Temple and Schur bounds for Fe₄ as a square with coupled diagonals

All 4 sites are Fe³⁺ (s = 5/2). H = Σ J Sᵢ·Sⱼ over 6 bonds (model values, cm⁻¹):
J = 50 on 2–4
J = 45 on 1–3
J = 20 on 1–2, 2–3, 3–4
J = 16 on 1–4
Bound E(S), the lowest energy of total spin S, and find the ground state's spin.

Bounds are rounded outwards (lower ones down, upper ones up), and the squared elements w and the terms of Schur's sum are rounded up. Errors and differences come from the printed numbers.

With S(…) summing spins, H is H₀ = 45 S₁·S₃ + 50 S₂·S₄ + 20 S(1,3)·S(2,4) plus V = −4 S₁·S₄. If S(1,3) and S(2,4) have spins a and b, H₀ has Kambe's levels ε = 12.5 a(a+1) + 15 b(b+1) + 10 S(S+1) − 831.25. Also −4 S₁·S₄ ≥ −4×(5/2)×(5/2) = −25.

By Weyl, a sector's nth level is at least its nth ε − 25; ρ is this bound for n = 2. Its first Kambe state has ⟨H⟩ = η ≥ E, where each bond of V adds J × projection factors × the dot product of the groups it joins. V's squared elements w to other states follow from 6j symbols, and only nonzero ones are listed. Temple gives E ≥ η − Σw/(ρ − η) if η < ρ. The Schur complement gives E ≥ L if L < ρ and Σ w/(ε − 25 − L) ≤ η − L.

S = 0, 6 multiplets: (a, b) = (0, 0) at ε = −831.25, (1, 1) at −776.25, (2, 2) at −666.25, (3, 3) at −501.25, …
  η = −831.25 + 0 = −831.25, and ρ = −801.25.
  To (1, 1) at −776.25: w = 4²×1225/48 < 408.4
  Temple: E ≥ −831.25 − 408.4/30 ≥ −844.87.
  Schur: L = −841.42 works, as 408.4/40.17 ≤ 10.167 ≤ 10.17.

S = 1, 15 multiplets: (a, b) = (1, 0) at ε = −786.25, (0, 1) at −781.25, (1, 1) at −756.25, (2, 1) at −706.25, …
  η = −786.25 + 0 = −786.25, and ρ = −806.25.
  To (0, 1) at −781.25: w = 4²×1225/144 < 136.12
  To (1, 1) at −756.25: w = 4²×35/24 < 23.334
  To (2, 1) at −706.25: w = 4²×140/9 < 248.89
  Temple fails, as η ≥ ρ.
  Schur: L = −812.36 works, as 136.12/6.11 + 23.334/31.11 + 248.89/81.11 ≤ 22.2783 + 0.7501 + 3.0686 = 26.097 ≤ 26.11. Weyl's −811.25 is better.

Diagonalization certifies −837.8319 ≤ E(0) ≤ −837.8318. Errors from that upper end, relative to η − E ≈ −831.25 + 837.8318 = 6.5818, with Schur and Ritz keeping the lowest Kambe states exactly:
  Weyl: ≥ −856.25 (280%)
  Temple: ≥ −844.87 (107%)
  1 state: ≥ −841.42 (55%), ≤ −831.25 (100%)
  2 states: ≥ −837.863 (0.47%), ≤ −837.68 (2.3%)
  3 states: ≥ −837.8319 (<0.01%), ≤ −837.8313 (<0.01%)
Second-order perturbation theory, −831.25 − 408.4/55 ≈ −838.68, is too low by 13% of η − E.

For other spins Weyl gives E(2) ≥ −741.25 from (1, 1), E(3) ≥ −631.25 from (2, 1), E(4) ≥ −491.25 from (2, 2), and no less for the rest. So S = 0 is lowest, by between −811.25 + 837.8318 = 26.5818 and −786.25 + 837.8319 = 51.5819 cm⁻¹.